Intermediate Hamiltonians for the Tietz potential

In the continuum in three dimensions, H = −½∇² + V(r) in atomic units, with V(r) = −60/(r(1 + r)²). Bound the lowest level E with ℓ = 1, by splitting off a solvable Coulomb Hamiltonian H₀ and projecting the rest on N functions. Errors, in brackets, are relative to the binding energy.

Bounds are rounded outwards (lower ones down, upper ones up), and the Sturmians' κ and Z in the safe direction. Errors come from the printed numbers.

Write H = H₀ + W with W > 0. By Cauchy–Schwarz, W ≥ Σ|i⟩(B⁻¹)ᵢⱼ⟨j| for any N functions, where Bᵢⱼ = ⟨i|1/W|j⟩. Bazley takes H₀'s lowest eigenstates, so the levels are bounded below by those of an N×N matrix, but capped at the first level of H₀ that is left out. Ritz's upper bound uses ⟨i|W|j⟩ in place of B⁻¹. Integrals and eigenvalues are enclosed in interval arithmetic, and errors are measured from the middle of a validated node count's interval. The tables give that matrix's lowest eigenvalue, the cap, and the resulting bounds.

For ℓ = 1, −343.342808 < E < −343.342807, and the next level is between −109.0577 and −109.0576. The base potential −60/r leaves W = 60(2 + r)/(1 + r)². H₀'s levels begin −450, −200 and −112.5, and its first two reduced radial functions are r²e^(−30r) and (1 − 10r)r²e^(−20r). In the first, ⟨1/W⟩ ≈ 0.00939141, whose inverse 106.480 replaces ⟨W⟩ ≈ 106.7481. For N = 2, with normalized functions, B ≈ [[0.00939141122, −0.000381985861], [−0.000381985861, 0.0110296778]] and B⁻¹ ≈ [[106.63047, 3.6928852], [3.6928852, 90.792374]].
N | matrix's lowest | cap | lower | Ritz | lower, next level
1 | −343.520 | −200 | −343.52 (0.052%) | −343.251 (0.027%) | −200 (83%)
2 | −343.4278 | −112.5 | −343.428 (0.025%) | −343.318 (0.0072%) | −112.5 (3.2%)
3 | −343.4078 | −72 | −343.408 (0.019%) | −343.327 (0.0046%) | −109.18 (0.11%)
4 | −343.40002 | −50 | −343.401 (0.017%) | −343.330 (0.0037%) | −109.149 (0.084%)
6 | −343.3938 | −225/8 | −343.394 (0.015%) | −343.3329 (0.0029%) | −109.132 (0.068%)

Bound Coulomb states are not complete, but the Sturmians Sₙ, which are r² e^(−κr) times Laguerre polynomials orthonormal in the weight 1/r, are. With a base −Z/r, they make H₀ + ½κ² diagonal, with entries κ(n + 2) − Z for n = 0, 1, …. Projecting W on Sₙ/r then proves E ≥ −½κ² if that diagonal plus B⁻¹ is positive, and no omitted entry is negative. Any Z ≥ 60 keeps W positive, and Z is taken about as large as the omitted entries allow. The Ritz column uses its own κ, at which −½κ² is its result. For N = 1, κ = 26.218 and Z = 78 give the entries −25.564 and 0.654, and B⁻¹ ≈ 25.56437 lifts the first to 0.00037. For N = 2, κ = 26.20491 and Z = 104 give the entries −51.59018, −25.38527 and 0.81964. Then B ≈ [[0.019309070, 0.0012507565], [0.0012507565, 0.018383038]], and the sum [[0.4282, −3.539], [−3.539, 29.25]] has determinant 0.00033.
N | κ | Z | lower | Sturmian Ritz | time
1 | 26.218 | 78 | −343.70 (0.10%) | −336.7 (1.9%) | 90 ms
2 | 26.20491 | 104 | −343.3487 (0.0017%) | −343.14 (0.059%) | 0.2 s
3 | 26.204689 | 131 | −343.342863 (0.000016%) | −343.3368 (0.0017%) | 0.4 s
From below, two Sturmians beat the best result with six bound states.